Building a superpotential for a well behind a barrier, one function at a time

In the continuum in three dimensions, H = −∇² + V(r) (ħ = 1, mass ½), with V(r) = 12(r² − 2)e^(−r²/2). Bound the lowest level E with ℓ = 0 and with ℓ = 1 by factorizing H. Errors are relative to the binding energy.

Bounds are rounded outwards (lower ones down, upper ones up). Errors come from the printed numbers, unless stated otherwise.

For ℓ = 0 and any φ(r), let A = d/dr − 1/r + φ. On reduced radial functions H = A†A + L, where L = V + φ′ + 2φ/r − φ², so E ≥ inf L (Barta), as A†A ≥ 0. If the solution of Au = 0 has a finite norm and energy, it gives the upper bound ⟨L⟩. Maximizing inf L is a convex problem. Of 27 candidate terms, each step adds the one that does best and can be rounded and proved in interval arithmetic, with near ties going to the shorter formula. A few of the others, picked by rank, are compared with it, using unrounded and uncertified optima. The tables give each step's bounds, L at a few radii, and the time to round and prove the lower bound. Errors are measured from the middle of the node count's interval.

1. Alone, r e^(−0.25r²) leaves an error of 1.2%. Using r e^(−0.5r) instead would make it 5.1 times as large, and using r/(4 + r²) instead would make it 6.5 times as large. With φ = 4.4r e^(−0.25r²), L = 13.2e^(−0.25r²) − 2.2r²e^(−0.25r²) − 24e^(−0.5r²) − 7.36r²e^(−0.5r²) ≥ −10.93, tightest at r ≈ 0.55.
2. Adding r/√(4 + r²) removes 99% of the error. That gain would be 72% as large with r e^(−r²), under 1% with 1/√r and under 1% with a constant. With φ = 3.055r e^(−0.25r²) + 2.6922r/√(4 + r²), L = 8.0766/√(4 + r²) − 7.24794084r²/(4 + r²) − 2.6922r²/(4 + r²)^(3/2) + 9.165e^(−0.25r²) − 1.5275r²e^(−0.25r²) − 16.449342r²e^(−0.25r²)/√(4 + r²) − 24e^(−0.5r²) + 2.666975r²e^(−0.5r²) ≥ −10.79992, tightest at r ≈ 0.52 and 1.2. Here u = r exp(6.11e^(−0.25r²) − 2.6922√(4 + r²)).
3. Adding r e^(−4r²) removes 62% of the error. That gain would be 89% as large with r/(1 + r²), under 1% with 1/√r and under 1% with a constant. With φ = 3.061r e^(−0.25r²) + 2.68146r/√(4 + r²) − 0.0015r e^(−4r²), φ′ = 1.5305(2 − r²)e^(−0.25r²) + 10.72584/(4 + r²)^(3/2) + 0.0015(8r² − 1)e^(−4r²) and L ≥ −10.79933, tightest at r ≈ 0, 0.55 and 1.1.

A validated node count gives −10.7989711 < E < −10.7989710.
step | lower | error | upper | error | L(0.09) | L(0.31) | L(0.54) | L(0.83) | L(1) | time
1 | −10.93 | 1.2% | u ∉ L² | – | −10.81 | −10.87 | −10.92 | −10.76 | −10.45 | 10 ms
2 | −10.79992 | 0.0088% | −10.7989688 | 0.000021% | −10.79693 | −10.79880 | −10.79991 | −10.79849 | −10.79861 | 50 ms
3 | −10.79933 | 0.0033% | −10.7989684 | 0.000025% | −10.79928 | −10.79919 | −10.79932 | −10.79896 | −10.79911 | 80 ms

Refitting without one term multiplies the final unrounded error by 10000 (r e^(−0.25r²)), 230 (r/√(4 + r²)) and 2.7 (r e^(−4r²)). At step 2 the dual optimum (uncertified), the lowest-energy distribution that these terms can't rule out, puts probabilities 0.896 and 0.104 at r ≈ 0.519 and 1.21. Its ⟨r⟩ ≈ 0.591 and ⟨V⟩ ≈ −16.6 compare with the true 0.572 and −16.6.

For ℓ = 1, L = V + φ′ + 4φ/r − φ².

1. Alone, r e^(−0.25r²) leaves an error of 4.0%. Using r e^(−0.5r) instead would make it 15 times as large, and using r/(1 + r²) instead would make it 15 times as large. With φ = 4.2r e^(−0.25r²), L = 21e^(−0.25r²) − 2.1r²e^(−0.25r²) − 24e^(−0.5r²) − 5.64r²e^(−0.5r²) ≥ −3.31, tightest at r ≈ 0.83.
2. Adding r/√(4 + r²) removes 98% of the error. That gain would be 61% as large with r/(4 + r²). With φ = 3.504r e^(−0.25r²) + 1.3223r/√(4 + r²), L = 6.6115/√(4 + r²) − 1.74847729r²/(4 + r²) − 1.3223r²/(4 + r²)^(3/2) + 17.52e^(−0.25r²) − 1.752r²e^(−0.25r²) − 9.2666784r²e^(−0.25r²)/√(4 + r²) − 24e^(−0.5r²) − 0.278016r²e^(−0.5r²) ≥ −3.1856, tightest at r ≈ 0.73 and 1.5. Here u = r² exp(7.008e^(−0.25r²) − 1.3223√(4 + r²)).
3. Adding r/(1 + r²) removes 46% of the error. That gain would be 97% as large with r/√(1 + r²). With φ = 3.525r e^(−0.25r²) + 1.297r/√(4 + r²) − 0.0104r/(1 + r²), φ′ = 1.7625(2 − r²)e^(−0.25r²) + 5.188/(4 + r²)^(3/2) + 0.0104(1 + r)(r − 1)/(1 + r²)² and L ≥ −3.1847, tightest at r ≈ 0.72 and 1.3.

A validated node count gives −3.1836392 < E < −3.1836391.
step | lower | error | upper | error | L(0.2) | L(0.53) | L(0.8) | L(1.1) | L(2) | time
1 | −3.31 | 4.0% | u ∉ L² | – | −3.04 | −3.21 | −3.30 | −3.19 | −1.67 | 9 ms
2 | −3.1856 | 0.062% | −3.183571 | 0.0021% | −3.1764 | −3.1839 | −3.1854 | −3.1835 | −3.1230 | 50 ms
3 | −3.1847 | 0.033% | −3.183559 | 0.0025% | −3.1843 | −3.1845 | −3.1846 | −3.1844 | −3.1008 | 70 ms

At step 2 the dual optimum (uncertified), the lowest-energy distribution that these terms can't rule out, puts probabilities 0.846 and 0.154 at r ≈ 0.723 and 1.48. Its ⟨r⟩ ≈ 0.840 and ⟨V⟩ ≈ −11.4 compare with the true 0.828 and −11.4.

These factorizations alone put the excitation energy between 7.6142 and 7.6158.